Charge transfer with three strictly correlated electrons on 7 sites of a square lattice

A finite lattice model has three electrons, at most one per site. The sites are A (0,0), B (1,0), C (0,1), D (1,1), E (2,1), F (0,2), G (2,2):

  A B
  C D E
  F   G

The Coulomb pair energy 60/r is rounded to w = 60, 42, 30, 27, 21 at squared distances r² = 1, 2, 4, 5, 8. For 0 ≤ x ≤ 0.8 the mean occupations are ρ = A 0.8, B 0.3, C 0.7, D 0.3, E x, F 0.8 − x, G 0.1. A plan is a mixture of configurations (lists of occupied sites) with these means, and V(x) is the least mean repulsion of any plan.

The pair energies are
   B  C  D  E  F  G
A 60 60 42 27 30 21
B    42 60 42 27 27
C       60 30 60 27
D          60 42 42
E             27 60
F                30

Lower bounds. For a potential u on the sites, let c be the least of repulsion minus summed u over the 35 configurations. Averaging over a plan gives V(x) ≥ c + Σ u_i ρ_i(x), a line of slope u_E − u_F. Each u below is optimal at the stated x, and a configuration that attains c is in brackets.
1. At x = 0, u = (75, 54, 87, 51, 9, 42, 0) has c = 162 − 216 = −54 (ABC) and Σuρ = 186 − 33x, so V ≥ 132 − 33x.
2. At x = 0.8, u = (60, 57, 45, 57, 24, 9, 0) has c = 162 − 174 = −12 (ABD) and Σuρ = 120.9 + 15x, so V ≥ 108.9 + 15x.
3. Lines 1 and 2 cross at x ≈ 0.48, where u = (66, 63, 78, 60, 18, 33, 0) has c = 162 − 207 = −45 (ABC) and Σuρ = 170.7 − 15x, so V ≥ 125.7 − 15x.
4. Lines 1 and 3 cross at x = 0.35, where u = (66, 54, 78, 51, 9, 33, 0) has c = 162 − 198 = −36 (ABC) and Σuρ = 165.3 − 24x, so V ≥ 129.3 − 24x.
5. Lines 2 and 3 cross at x = 0.56, where u = (66, 63, 60, 60, 18, 15, 0) has c = 162 − 189 = −27 (ABC) and Σuρ = 143.7 + 3x, so V ≥ 116.7 + 3x.
6. Lines 2 and 5 cross at x = 0.65, where u = (60, 57, 48, 54, 18, 9, 0) has c = 162 − 171 = −9 (ABD) and Σuρ = 122.1 + 9x, so V ≥ 113.1 + 9x.

Upper bounds. At both ends, and wherever the highest line changes, a plan attains it:
x = 0: 0.3 ACF + 0.3 ADF + 0.2 BCF + 0.1 ABC + 0.1 ACG costs 0.3·150 + 0.3·114 + 0.2·129 + 0.1·162 + 0.1·108 = 132.
Lines 1 and 4, x = 2.7/9 = 0.3: 0.3 ACE + 0.3 ADF + 0.2 BCF + 0.1 ABC + 0.1 ACG costs 0.3·117 + 0.3·114 + 0.2·129 + 0.1·162 + 0.1·108 = 122.1.
Lines 4 and 3, x = 3.6/9 = 0.4: 0.4 ACE + 0.3 ADF + 0.1 ABC + 0.1 BCF + 0.1 BCG costs 0.4·117 + 0.3·114 + 0.1·162 + 0.1·129 + 0.1·96 = 119.7.
Lines 3 and 5, x = 9/18 = 0.5: 0.4 ACE + 0.3 ADF + 0.1 ABC + 0.1 BCE + 0.1 BCG costs 0.4·117 + 0.3·114 + 0.1·162 + 0.1·114 + 0.1·96 = 118.2.
Lines 5 and 6, x = 3.6/6 = 0.6: 0.5 ACE + 0.2 ADF + 0.1 ABD + 0.1 BCE + 0.1 BCG costs 0.5·117 + 0.2·114 + 0.1·162 + 0.1·114 + 0.1·96 = 118.5.
Lines 6 and 2, x = 4.2/6 = 0.7: 0.5 ACE + 0.2 BCE + 0.1 ABD + 0.1 ADF + 0.1 ADG costs 0.5·117 + 0.2·114 + 0.1·162 + 0.1·114 + 0.1·105 = 119.4.
x = 0.8: 0.5 ACE + 0.2 BCE + 0.1 ABD + 0.1 ADE + 0.1 ADG costs 0.5·117 + 0.2·114 + 0.1·162 + 0.1·129 + 0.1·105 = 120.9.
Mixing neighbouring plans attains it in between, so V is exact throughout. Its greatest sag below its end-to-end chord is 6.86, and relative to that the largest gap was 34% with 2 lines, 16% with 3 or 4 and 4.4% with 5.

At a kink two potentials are optimal, so their difference stops a combination of counts n from fluctuating:
x | slope | in every optimal plan
0.3 | −33 → −24 | n(ACF) = 2
0.4 | −24 → −15 | n(BDE) = 1
0.5 | −15 → 3 | n(CF) = 1
0.6 | 3 → 9 | n(EG) − n(C) = 0
0.7 | 9 → 15 | 2n(E) + n(D) − n(C) = 1, and also n(DE) = 1
For any bias b between −15 and 3, V(x) − bx is least at x = 0.5.